Exactly solvable pieces for the spin-2 Heisenberg model on a modulated diamond lattice, J = (1/2, 1, 2/3)

Spins 2 sit on an infinite diamond lattice with a periodic pattern of couplings. Its 3D cell has eight sites (A1 to A4, B1 to B4), and A3(0,0,1) is A3 shifted by (0,0,1) cells. Each cell's 16 bonds form three symmetry classes:
class 1, J₁ = 1/2: A1–A2, A1–A3(0,0,1), A2–A4, A3–A4 (making chains)
class 2, J₂ = 1: A1–B1, A1–B4(0,−1,1), A2–B2(−1,0,0), A2–B3(−1,0,1), A3–B2, A3–B3, A4–B1(0,1,0), A4–B4 (making chains)
class 3, J₃ = 2/3: B1–B2, B1–B3(0,−1,1), B2–B4(1,−1,0), B3–B4(1,0,0) (making chains)
H = Σ J Sᵢ·Sⱼ counts each bond once, with ħ = 1. Bound the ground-state energy per site, e.

Decimal bounds are rounded outwards (lower ones down, upper ones up). Gaps and percentages come from the printed numbers.

Let cₖ be the mean of ⟨S·S⟩ over class k. The classes have 1/2, 1 and 1/2 bonds per site, so e = (1/4)c₁ + c₂ + (1/3)c₃. An operator inequality on a small piece, averaged over its symmetry copies, constrains c₁, c₂ and c₃ in any state. Minimizing e under such constraints gives a lower bound. A piece's sites are numbered as listed, and a sum of spins shares its letter with its quantum number.

Single bonds allow −6 ≤ c₁, c₂, c₃ ≤ 4, so e ≥ −19/2, with the optimum c = (−6, −6, −6).

Stars.
(a) On the three-arm star {A1, A2, B1, B4(0,−1,1)}, K = S₂+S₃+S₄ and T = S₁+K give S₁·K = (1/2)T(T+1) − (1/2)K(K+1) − 3, with minimum −14 at (K, T) = (6, 4) (next −12 at (5, 3), then −10 at (4, 2)). Its bonds 1–2 (class 1) and 1–3, 1–4 (class 2) give c₁ + 2c₂ ≥ −14, which the last optimum's −18 violates.
(b) The three-arm star {B1, A1, B2, A4(0,−1,0)} has the levels of (a). Its bonds 1–2, 1–4 (class 2) and 1–3 (class 3) give 2c₂ + c₃ ≥ −14, which the last optimum's −18 violates.
(c) On the four-arm star {A1, A2, B1, A3(0,0,1), B4(0,−1,1)}, K = S₂+S₃+S₄+S₅ and T = S₁+K give S₁·K = (1/2)T(T+1) − (1/2)K(K+1) − 3, with minimum −18 at (K, T) = (8, 6) (next −16 at (7, 5), then −14 at (6, 4)). Its bonds 1–2, 1–4 (class 1) and 1–3, 1–5 (class 2) give 2c₁ + 2c₂ ≥ −18, which the last optimum's −24 violates.
By (a), (b) and (c), e = (1/12)(c₁ + 2c₂) + (1/3)(2c₂ + c₃) + (1/12)(2c₁ + 2c₂) ≥ −7/6 − 14/3 − 3/2 = −22/3, now at c = (−4, −5, −4).

Trial states give upper bounds.
Put A2, A3, B1 and B4 down and A1, A4, B2 and B3 up in every cell. Then 4 of 4, 8 of 8 and 4 of 4 bonds are antiparallel, so c = (−4, −4, −4) and e ≤ −19/3 < −6.3333.
On each antiparallel bond, with i up and j down, now apply exp(−2iθ SˣᵢSʸⱼ), and write s = sin θ, u = cos θ. These gates commute, and a partner of spin S shortens a site's mean spin by u^(2S). Summing 2S over a site's partners gives m = 16. With g = uᵐ⁻¹, a gated bond's ⟨S·S⟩ is multiplied by gᵢgⱼ + s(gᵢ + gⱼ):
  c₁ = −4u³⁰ − 8su¹⁵
  c₂ = −4u³⁰ − 8su¹⁵
  c₃ = −4u³⁰ − 8su¹⁵
At s = 0.06, c ≈ (−4.25655, −4.25655, −4.25655) and e ≤ −6.7395.

Each row keeps the pieces above it, except in the last column. Gaps run from the exact fractions above to the −6.7395 of the gated state, relative to its magnitude.
pieces added | inequalities kept for these pieces (the strongest for each left side) | e ≥ | gap | e ≥ from these and single bonds
single bonds | 6 | −9.5000 | 41% | −9.5000
stars | 9 | −7.3334 | 8.8% | −7.3334
Of the inequalities kept in all rows together, six aren't printed above, as no bound in the table needs them.

So −7.3334 ≤ e ≤ −6.7395. The gated state leaves slack 1.2304 in (a), 1.2304 in (b) and 0.9738 in (c). Multiplied by 1/12, 1/3 and 1/12, that is 17%, 69% and 14% of the gap of 0.5939. With e ≤ −6.7395, the inequalities above force −5.681 ≤ c₁ ≤ −0.291; c₂ ≤ −3.319; c₃ ≤ −0.718.

Varying J₁ alone also uses:
  2c₂ ≥ −10, from equal weights on the two-arm star {A1, B1, B4(0,−1,1)}
  2c₁ + c₂ ≥ −14, from equal weights on the three-arm star {A1, A2, B1, A3(0,0,1)}
  2c₂ + 2c₃ ≥ −18, from equal weights on the four-arm star {B1, A1, B2, A4(0,−1,0), B3(0,−1,1)}
The bound is then a broken line:
J₁ | optimal c | e ≥
0 to 4/3 | (−4, −5, −4) | −19/3 − 2J₁
4/3 to 2 | (−5, −4, −5) | −17/3 − (5/2)J₁